19 strictly correlated electrons in a harmonic dot

In the continuous plane, 19 electrons have the angle-averaged density ρ of oscillator orbitals of unit length. By radial nodes and angular momentum, the occupations are 1 in (0, 0), 2 in (0, 1), 2 in (0, 2), 1 in (1, 0), 2 in (0, 3), 2 in (1, 1), 2 in (0, 4), 2 in (1, 2), 1 in (2, 0), 2 in (0, 5) and 2 in (1, 3). Pairs at distance d repel with w = exp(−d/2)/d. V is the least mean repulsion of any plan, a joint distribution of the 19 positions with density ρ.

Bounds on V are rounded outwards (lower ones down, upper ones up), and percentages come from the printed numbers unless stated otherwise.

A first bound uses only ∫r²ρ = 1·1 + 2·2 + 2·3 + 1·3 + 2·4 + 2·4 + 2·5 + 2·5 + 1·5 + 2·6 + 2·6 = 79. As Σ_{i<j} d² = 19Σ|r_i|² − |Σr_i|², the mean d² of the 171 pairs is at most (1/9)·79 ≈ 8.78, and since w is falling and convex in d², V is at least 171 times w at that d²: V ≥ 13.1.

Upper bounds. The mean number N(r) within r is 1, 2, … at r = 0.608, 0.863, 1.05, 1.20, 1.34, 1.48, 1.61, 1.74, 1.86, 1.98, 2.10, 2.21, 2.32, 2.44, 2.56, 2.69, 2.85, 3.08. Cut ρ into 1900 thin annuli of equal weight, deal them into 100 equally likely configurations, optimize each one's angles and rotate it at random. Placing electrons at N(r) = t, 1 + t, 2 + t, … for 0 < t < 1 gives V ≤ 28.624, the zigzag t, 2 − t, 2 + t, 4 − t, 4 + t, … gives 28.582, and annealing the deal gives 28.518 (21 s).

Lower bounds. Suppose w ≥ g = u(r) + u(r′) + Σ_{l≤L} K_l(r, r′) cos lθ at all radii and mutual angles θ, where each kernel K_l is positive semidefinite. Summed over all pairs and self-pairs, its term is a sum of squared multipole moments, which average at least those of ρ (zero for l > 0). So V ≥ 18∫ρu + ½∬ρρK₀ − ½Σ∫ρK_l(r, r). A semidefinite program finds g in 20 radial splines, and interval arithmetic checks it everywhere, lowering it slightly where needed. Gaps to the best plan are relative to its repulsion:
L | unknowns | V ≥ | gap | time | g at r = r′ = 1.9
0 | 210 | 10.441 | 63% | 5 s | 0.0394
1 | 420 | 18.797 | 34% | 7 s | 0.0964 + 0.0960 cos θ
2 | 630 | 23.523 | 18% | 7 s | 0.1464 + 0.1765 cos θ + 0.0695 cos 2θ
3 | 840 | 26.026 | 8.7% | 9 s | 0.1858 + 0.2407 cos θ + 0.1218 cos 2θ + 0.0476 cos 3θ
4 | 1050 | 27.327 | 4.2% | 10 s | 0.2150 + 0.2862 cos θ + 0.1604 cos 2θ + 0.0791 cos 3θ + 0.0291 cos 4θ
6 | 1470 | 28.281 | 0.83% | 22 s | 0.2524 + 0.3480 cos θ + 0.2113 cos 2θ + 0.1208 cos 3θ + 0.0641 cos 4θ + 0.0301 cos 5θ + 0.0105 cos 6θ
8 | 1890 | 28.451 | 0.23% | 21 s | 0.2680 + 0.3743 cos θ + 0.2340 cos 2θ + 0.1408 cos 3θ + 0.0807 cos 4θ + 0.0431 cos 5θ + 0.0208 cos 6θ + 0.0081 cos 7θ + 0.0023 cos 8θ
12 | 2730 | 28.461 | 0.20% | 43 s | 0.2700 + 0.3777 cos θ + 0.2371 cos 2θ + 0.1435 cos 3θ + 0.0832 cos 4θ + 0.0453 cos 5θ + 0.0225 cos 6θ + 0.0096 cos 7θ + 0.0033 cos 8θ + 0.0007 cos 9θ + 0.0001 cos 10θ + 0.0001 cos 12θ
Terms of g under 0.00005 in size are left out.

So 28.461 ≤ V ≤ 28.518. What follows is uncertified. In the best plan, multipole fluctuations account for 2% of the unrounded gap (l = 0), 6% (l = 1), 3% (l = 2), 6% (l = 3), 3% (l = 4), 3% (l = 5), 3% (l = 6) and 3% (l = 7). The rest is any other l, w − g on the plan's pairs, and discretization.

The bound's derivative approximates the Kantorovich potential v = δV/δρ; a trap −v would balance the repulsion. The last three columns are averages over the best plan, for an electron at r and for the count within r:
r | N(r) | ρ | v − v(3.5) | outward force | distance to nearest neighbour | count's variance
0.26 | 0.20 | 0.90 | 4.02 | 0.11 | 1.1 | 0.2
0.47 | 0.61 | 0.84 | 3.96 | 0.32 | 1.1 | 0.2
0.98 | 2.60 | 0.91 | 3.66 | 0.81 | 1.1 | 0.5
1.3 | 4.69 | 0.89 | 3.32 | 1.2 | 1.1 | 0.7
1.5 | 6.18 | 0.80 | 3.06 | 1.4 | 1.1 | 0.5
1.8 | 8.49 | 0.70 | 2.60 | 1.7 | 1.1 | 0.7
2 | 10.13 | 0.68 | 2.25 | 1.8 | 1.1 | 0.7
2.3 | 12.79 | 0.62 | 1.70 | 1.9 | 1.2 | 1.1
2.5 | 14.54 | 0.53 | 1.34 | 1.8 | 1.2 | 0.4
2.8 | 16.71 | 0.34 | 0.845 | 1.5 | 1.3 | 0.3
3.2 | 18.34 | 0.12 | 0.311 | 1.2 | 1.5 | 0.6
3.5 | 18.80 | 0.040 | 0 | 0.92 | 1.7 | 0.2

How closely the rounded series for g follow w at r = r′ = 1.9 (rounded and not yet lowered, they can slightly exceed it):
θ | w | L = 1 | L = 2 | L = 4 | L = 12
15° | 1.5733 | 0.1891 | 0.3771 | 0.7008 | 0.9901
30° | 0.6218 | 0.1795 | 0.3340 | 0.5285 | 0.6025
45° | 0.3324 | 0.1643 | 0.2712 | 0.3323 | 0.3309
60° | 0.2035 | 0.1444 | 0.1999 | 0.1843 | 0.2029
75° | 0.1360 | 0.1212 | 0.1319 | 0.1088 | 0.1359
90° | 0.0971 | 0.0964 | 0.0769 | 0.0837 | 0.0969
105° | 0.0735 | 0.0716 | 0.0405 | 0.0725 | 0.0733
120° | 0.0586 | 0.0484 | 0.0234 | 0.0563 | 0.0587
150° | 0.0435 | 0.0133 | 0.0283 | 0.0328 | 0.0434
180° | 0.0394 | 0.0004 | 0.0394 | 0.0392 | 0.0395

Each program's dual is a relaxed pair distribution. In any plan 19 + 2⟨Σ_{i<j} cos lθ⟩ is a mean square, but these distributions need to keep it nonnegative only for l ≤ L:
l | L = 1 | L = 2 | L = 4 | L = 12 | plan
1 | 0.3 | 0.1 | 0.2 | 0.04 | 0.05
2 | −315 | 1.0 | 1.1 | 1.2 | 0.9
3 | 72 | −304 | 0.5 | 2.6 | 2.9
4 | 339 | 86 | 5 | 1.3 | 1.0
5 | −65 | 49 | −259 | 1.1 | 2.3
6 | −277 | 304 | 105 | 20 | 21